Is Seidl's plan optimal for four electrons with a softened Coulomb repulsion?

On a continuous line, the unit cells from x = 0 to 9 have constant densities ρ = A 0.1, B 0.2, C 0.2, D 0.3, E 0.5, F 0.7, G 0.5, H 0.6, J 0.9. Pairs at distance d repel with w = 1/√(d² + 9). V is the least mean repulsion of any plan, a joint distribution of the 4 positions with density ρ.

Bounds on V are rounded outwards (lower ones down, upper ones up), and percentages come from the printed numbers. Numbers after “at least” are rounded down, and those after “within” up, as is the constant κ.

With ∫xρ = 23.4 and ∫x²ρ ≈ 156.933, the mean d² of a pair is at most (2/3)(156.933 − 547.56/4) ≈ 13.36, which would need a fixed centre of mass. As w is falling and convex in d², V ≥ 1.268.

The running totals of ρ are 0.1, 0.3, 0.5, 0.8, 1.3, 2, 2.5, 3.1, 4. Seidl's plan puts particles where they reach t, t + 1, t + 2 and t + 3, for t uniform in (0, 1), moving linearly through
t | positions | repulsion, at the unrounded positions
0 | 0, 4.4, 6, 7.83 | 1.254
0.1 | 1, 4.6, 6.2, 8 | 1.312
0.3 | 2, 5, 6.6, 8.22 | 1.377
0.5 | 3, 5.29, 7, 8.44 | 1.445
0.8 | 4, 5.71, 7.5, 8.78 | 1.510
1 | 4.4, 6, 7.83, 9 | 1.526
Integrating over t gives V ≤ 1.425892. The plan would be optimal if w were convex in d, but w is concave below d ≈ 2.12. The tangent at d = 3.82 stays under w down to 0, and using it on that stretch makes w convex and gives V ≥ 1.388709. The two differ because neighbours come within 1.17.

A plan on cell centres becomes a continuous one, with the same distances, when all particles slide together across their cells. This one gives V ≤ 1.4272:
probability | cells | d | repulsion, rounded
0.1 | AEHH | 4, 7, 7, 3, 3, 0 | 0.2000 + 0.1313 + 0.1313 + 0.2357 + 0.2357 + 0.3333 = 1.2673
0.2 | BFGJ | 4, 5, 7, 1, 3, 2 | 0.2000 + 0.1715 + 0.1313 + 0.3162 + 0.2357 + 0.2774 = 1.3321
0.2 | CFGJ | 3, 4, 6, 1, 3, 2 | 0.2357 + 0.2000 + 0.1491 + 0.3162 + 0.2357 + 0.2774 = 1.4141
0.1 | DFGJ | 2, 3, 5, 1, 3, 2 | 0.2774 + 0.2357 + 0.1715 + 0.3162 + 0.2357 + 0.2774 = 1.5139
0.2 | DFHJ | 2, 4, 5, 2, 3, 1 | 0.2774 + 0.2000 + 0.1715 + 0.2774 + 0.2357 + 0.3162 = 1.4782
0.2 | EEHJ | 0, 3, 4, 3, 4, 1 | 0.3333 + 0.2357 + 0.2000 + 0.2357 + 0.2000 + 0.3162 = 1.5209

For a lower bound, take any plan and round each coordinate up or down at random, independently and without bias, to a mesh of spacing h. That adds a variance of h²/6 on average, so if w″ ≤ κ the repulsion rises by at most κh²/6 for each pair, or κh² in all. Here w″ peaks at d² = 13.5, and κ = 0.0075 suffices. Whatever the plan, each cell's weight goes equally to its ends, giving node occupations m. So for any potential u on the nodes, the rounded plan costs at least the mesh bound, Σmu + min(repulsion − Σu), minimized over all their configurations. For h = 1, with an optimal u rounded:
x = 0, 1, 2, 3, 4, 5, 6, 7, 8, 9: m = 0.05, 0.15, 0.2, 0.25, 0.4, 0.6, 0.6, 0.55, 0.75, 0.45; u = 0, 0.0605, 0.1364, 0.2256, 0.3254, 0.3797, 0.4154, 0.4042, 0.3507, 0.2543
Rounded down, Σmu is 1.29974 and the minimum is 0.11446, with particles at 4, 5, 8 and 8.

Finer meshes, with upper bounds from sliding plans across cells of side h (the best of which stands for V in gap/V), give
h | nodes | mesh bound | κh², rounded up | V ≥ | V ≤ | gap/V | time
1 | 10 | 1.4142 | 0.0075 | 1.4067 | 1.4272 | 1.4% | 0.02 s
1/2 | 19 | 1.4193 | 0.0019 | 1.4174 | 1.4228 | 0.38% | 0.02 s
1/4 | 37 | 1.42044 | 0.00047 | 1.41997 | 1.42132 | 0.095% | 0.07 s
1/8 | 73 | 1.42075 | 0.00012 | 1.42063 | 1.42098 | 0.025% | 0.9 s
1/16 | 145 | 1.420829 | 0.000030 | 1.420799 | 1.420884 | 0.0060% | 12 s

In the finest mesh plan, particles can coincide, and the centre of mass has variance 0.16, against 0.40 in Seidl's. A particle's mean distance to its nearest neighbour, by its cell, is (uncertified)
cell | A | B | C | D | E | F | G | H | J
Seidl's plan | 4.00 | 3.30 | 2.64 | 2.00 | 1.62 | 1.70 | 1.57 | 1.39 | 1.45
mesh plan | 4.40 | 3.85 | 3.21 | 1.96 | 0.66 | 1.24 | 1.01 | 0.78 | 1.63

The best of these bounds are 1.420799 ≤ V ≤ 1.420884, so Seidl's plan is too high by at least 0.35%. Changing the range in w = 1/√(d² + s), and taking the better of the mesh h = 1/8 and the bounds from Seidl's plan:
s | V ≥ | V ≤ | Seidl's plan | which is
1 | 2.174859 | 2.174948 | 2.174948 | within 0.0041%, but not proved optimal
4 | 1.7521201 | 1.7527886 | 1.7529598 | too high by at least 0.0097%
25 | 1.00782 | 1.00795 | 1.01335 | too high by at least 0.53%
81 | 0.62236 | 0.62240 | 0.62459 | too high by at least 0.35%